A one-dimensional mixture of two Bose gases and two Fermi gases with contact repulsion

Spinless particles fill an infinite line, with ħ = 1, total density 1 and pair potentials λc δ(x − x′). We bound the ground-state energy per particle, E, at λ = 0.02, 0.1, 1 and 5.

Species | Density | Mass | c with A | c with B | c with C | c with D
A (boson) | 0.4 | 1 | 5 | 4 | 5 | 0
B (boson) | 0.1 | 1 | 4 | 4 | 4 | 0
C (fermion) | 0.4 | 2 | 5 | 4 | – | 1
D (fermion) | 0.1 | 0.5 | 0 | 0 | 1 | –

Bounds on E and e(γ) are rounded outwards (lower ones down, upper ones up). Gaps come from the printed numbers.

A Lieb–Liniger gas of density n, inverse mass μ and coupling g has the energy density μn³e(γ)/2, with γ = g/(μn). Here e rises from γ at weak coupling to π²/3, and is enclosed from its integral equation, at the unrounded γ. The lowest state of any symmetry is bosonic, so this is a lower bound for any set of species that share μ and g. Split H into such pieces, where the μ's of those that hold a species add to at most its 1/mass, and the g's of those that hold a pair to at most its λc. The pieces' energies add to a lower bound. Like fermions never meet, so their coupling counts as ∞.

λ | Piece | n | μ | g | γ | e(γ) ≥ | Energy
0.02 | ABC | 0.9 | 0.054 | 0.08 | 1.65 | 0.9203 | 0.01811
0.02 | AC | 0.8 | 0.011 | 0.02 | 2.27 | 1.141 | 0.00321
0.02 | CD | 0.5 | 0.0036 | 0.02 | 11.1 | 2.383 | 0.00054
0.02 | C | 0.4 | 0.4314 | ∞ | ∞ | 3.289 | 0.04540
0.02 | D | 0.1 | 1.9964 | ∞ | ∞ | 3.289 | 0.00328
So E ≥ 0.0705.
0.1 | ABC | 0.9 | 0.27 | 0.4 | 1.65 | 0.9203 | 0.0906
0.1 | AC | 0.8 | 0.054 | 0.1 | 2.31 | 1.154 | 0.0160
0.1 | CD | 0.5 | 0.018 | 0.1 | 11.1 | 2.383 | 0.0027
0.1 | C | 0.4 | 0.158 | ∞ | ∞ | 3.289 | 0.0166
0.1 | D | 0.1 | 1.982 | ∞ | ∞ | 3.289 | 0.0033
So E ≥ 0.129.
1 | ABC | 0.9 | 0.5 | 3.92 | 8.71 | 2.210 | 0.4028
1 | AB | 0.5 | 0.059 | 0.08 | 2.71 | 1.273 | 0.0047
1 | A | 0.4 | 0.441 | 1 | 5.67 | 1.872 | 0.0264
1 | D | 0.1 | 2 | ∞ | ∞ | 3.289 | 0.0033
So E ≥ 0.437. Unused coupling: AC 1.08, BC 0.08, CD 1.
5 | ABC | 0.9 | 0.5 | 15 | 33.3 | 2.929 | 0.5338
5 | AB | 0.5 | 0.5 | 4.55 | 18.2 | 2.677 | 0.0837
5 | D | 0.1 | 2 | ∞ | ∞ | 3.289 | 0.0033
So E ≥ 0.620. Unused coupling: AA 5.45, AB 0.45, AC 10, BB 0.45, BC 5, CD 5.

From above, a group of species shares one Lieb–Liniger wavefunction, with μ averaged over its particles and g over its pairs. Groups that overlap are independent, and add the mean field λc n n′ for each two of their species. Separate domains divide the line; n is then the density inside one, and its energy is weighted by its share.

λ | Group | Domain (share) | n | μ | g | γ | e(γ) ≤ | Energy
0.02 | AB | 1 (1) | 0.5 | 1 | 0.0928 | 0.186 | 0.1540 | 0.00963
0.02 | C | 1 (1) | 0.4 | 0.5 | ∞ | ∞ | 3.290 | 0.05264
0.02 | D | 1 (1) | 0.1 | 2 | ∞ | ∞ | 3.290 | 0.00329
Mean field adds 0.02000, so E ≤ 0.0856.
0.1 | AB | 1 (1) | 0.5 | 1 | 0.464 | 0.928 | 0.6035 | 0.0377
0.1 | C | 1 (1) | 0.4 | 0.5 | ∞ | ∞ | 3.290 | 0.0526
0.1 | D | 1 (1) | 0.1 | 2 | ∞ | ∞ | 3.290 | 0.0033
Mean field adds 0.1000, so E ≤ 0.194.
1 | AB | 1 (0.54) | 25/27 | 1 | 4.64 | 5.01 | 1.771 | 0.3796
1 | D | 1 (0.54) | 5/27 | 2 | ∞ | ∞ | 3.290 | 0.0113
1 | C | 2 (0.46) | 20/23 | 0.5 | ∞ | ∞ | 3.290 | 0.2488
So E ≤ 0.640.
5 | AB | 1 (0.6) | 5/6 | 1 | 23.2 | 27.8 | 2.866 | 0.4976
5 | D | 1 (0.6) | 1/6 | 2 | ∞ | ∞ | 3.290 | 0.0091
5 | C | 2 (0.4) | 1 | 0.5 | ∞ | ∞ | 3.290 | 0.3290
So E ≤ 0.836.

Method | λ = 0.02 | λ = 0.1 | λ = 1 | λ = 5
E ≥, pieces of one species (0.04 s per λ) | 0.0626 | 0.080 | 0.136 | 0.156
E ≥, pieces of up to two species (0.07 s) | 0.0670 | 0.111 | 0.349 | 0.479
E ≥, pieces of up to three species (0.1 s) | 0.0705 | 0.129 | 0.437 | 0.620
E ≥, pieces of up to four species (0.1 s) | 0.0705 | 0.129 | 0.437 | 0.620
E ≤, all independent | 0.0859 | 0.197 | 1.297 | 5.957
E ≤, one group | 1.4805 | 1.481 | 1.481 | 1.481
E ≤, all apart | 0.2728 | 0.447 | 0.983 | 1.274
E ≤, best grouping | 0.0856 | 0.194 | 0.640 | 0.836
best gap/upper bound | 18% | 34% | 32% | 26%